A one-dimensional cluster A₂B₂ with contact forces

The real line holds two bosons A of mass 5 and two bosons B of mass 1. H = Σpᵢ²/2mᵢ + Σgᵢⱼδ(xᵢ − xⱼ) over six pairs (ħ = 1), where g(AA) = 1, g(AB) = −2 and g(BB) = −1. Is A₂B₂ stable, and where is the bottom E of its spectrum?

Decimal bounds, including those on the margin of stability, are rounded outwards (lower ones down, upper ones up). Percentages come from the printed bounds.

A pair of reduced mass μ has the cusp exp(−κ|x|), with κ = −μg: κ(AA) = −1 × 5/2 = −5/2, κ(AB) = 2 × 5/6 = 5/3 and κ(BB) = 1 × 1/2 = 1/2. So AB is bound at −½ × 5/3 × 2 = −5/3 and B₂ is bound at −½ × 1/2 × 1 = −1/4.

Hall–Post: the internal kinetic energy is the sum of the pairs' relative ones with weights (mᵢ + mⱼ)/12, and each weight divides that pair's energy. Dropping the AA repulsion leaves E ≥ −4 × (5/3)/(1/2) − (1/4)/(1/6) = −89/6 ≥ −14.8334.

Barta: E is at least the least Hψ/ψ of any positive ψ. The product ψ of the six cusps cancels every δ, and decays in each gap at the rate a = Σκ of the pairs spanning it. With vᵢ = −∂ᵢ ln ψ/mᵢ, the four orderings up to reflection have
ordering | a | v | Hψ/ψ = −Σ½mv² | probability
AABB | 5/6, 20/3, 23/6 | −1/6, −7/6, 17/6, 23/6 | −5/72 − 245/72 − 289/72 − 529/72 = −89/6 | 23/415
ABAB | 5/6, 4/3, 23/6 | −1/6, −1/2, −1/2, 23/6 | −5/72 − 1/8 − 5/8 − 529/72 = −49/6 | 23/83
ABBA | 5/6, 4/3, 5/6 | −1/6, −1/2, 1/2, 1/6 | −5/72 − 1/8 − 1/8 − 5/72 = −7/18 | 529/830
BAAB | 23/6, 4/3, 23/6 | −23/6, 1/2, −1/2, 23/6 | −529/72 − 5/8 − 5/8 − 529/72 = −287/18 | 5/166
The least value, in BAAB, proves E ≥ −287/18 ≥ −15.9445. The probabilities go as 1/Πa, halved for ABBA and BAAB with no separate mirror image, and averaging gives E ≤ −633/166 ≤ −3.8132.

The v need not be a gradient. Squaring ∂ᵢ + mᵢvᵢ proves E ≥ −max Σ½mv² whenever the separation speeds of two neighbours, before and after their exchange, add up to at least −2g: −2 for AA, 4 for AB and 2 for BB. The optimum rounds to this, with v reversed and negated in mirror images.
ordering | v | Σ½mv²
AABB | −0.02, −1.02, 2.11, 3.11 | 9.6641
ABAB | −1.05, −0.45, 0.42, 3.55 | 9.59975
ABBA | −1.37, −0.5, 0.5, 1.37 | 9.6345
BAAB | −2.9, 0.5, −0.5, 2.9 | 9.66
In AABB, for instance, AA has 2 × (−1) = −2, AB has 3.13 + 0.87 = 4 with ABAB and BB has 2 × 1 = 2. Hence E ≥ −9.6641.

For an upper bound, let the rate in a gap depend freely on the two groups that it separates: a = 3.5 for A–AB₂, 3.4 for B–A₂B, 6.1 for A₂–B₂ and 3.8 for AB–AB.
ordering | probability | v | Σ½mv² | contacts Σga
AABB | 0.2375 | −0.7, −0.52, 2.7, 3.4 | 11.33 | 3.5 − 12.2 − 3.4 = −12.1
ABAB | 0.3812 | −0.7, −0.3, 0.08, 3.4 | 7.066 | −7 − 7.6 − 6.8 = −21.4
ABBA | 0.1851 | −0.7, −0.3, 0.3, 0.7 | 2.540 | −7 − 3.8 − 7 = −17.8
BAAB | 0.1962 | −3.4, −0.08, 0.08, 3.4 | 11.59 | −6.8 + 3.8 − 6.8 = −9.8
The unrounded entries give E ≤ −8.1215, and sums of 3, 8 and 24 such functions, with identical particles told apart and then symmetrized, give −8.3642, −8.5043 and −8.5348 (1.4 s).

Against E ≤ −8.5348, relative gaps are 74% for Hall–Post, 87% for Barta and 13% for the unrounded v, whose bound is −9.6408 (10 ms). Dropping the AA repulsion lowers that to −10.659. Uncertified, the optimum's multipliers (and the trial state) give probability 0.307 (0.385) to ABAB, 0.336 (0.265) to AABB and 0.278 (0.206) to BAAB, the trial state's three likeliest orderings, while ⟨δ⟩ is 0.15 (1.27) for AA, 2.22 (2.10) for AB and 1.63 (1.56) for BB.

The same bound on the fragments gives thresholds of at least −4.3849 for A + AB₂, at least −4.0145 for B + A₂B, −10/3 for AB + AB and −1/4 for A₂ + B₂. So A₂B₂ is stable, by at least 4.1499, or about 49% of |E|.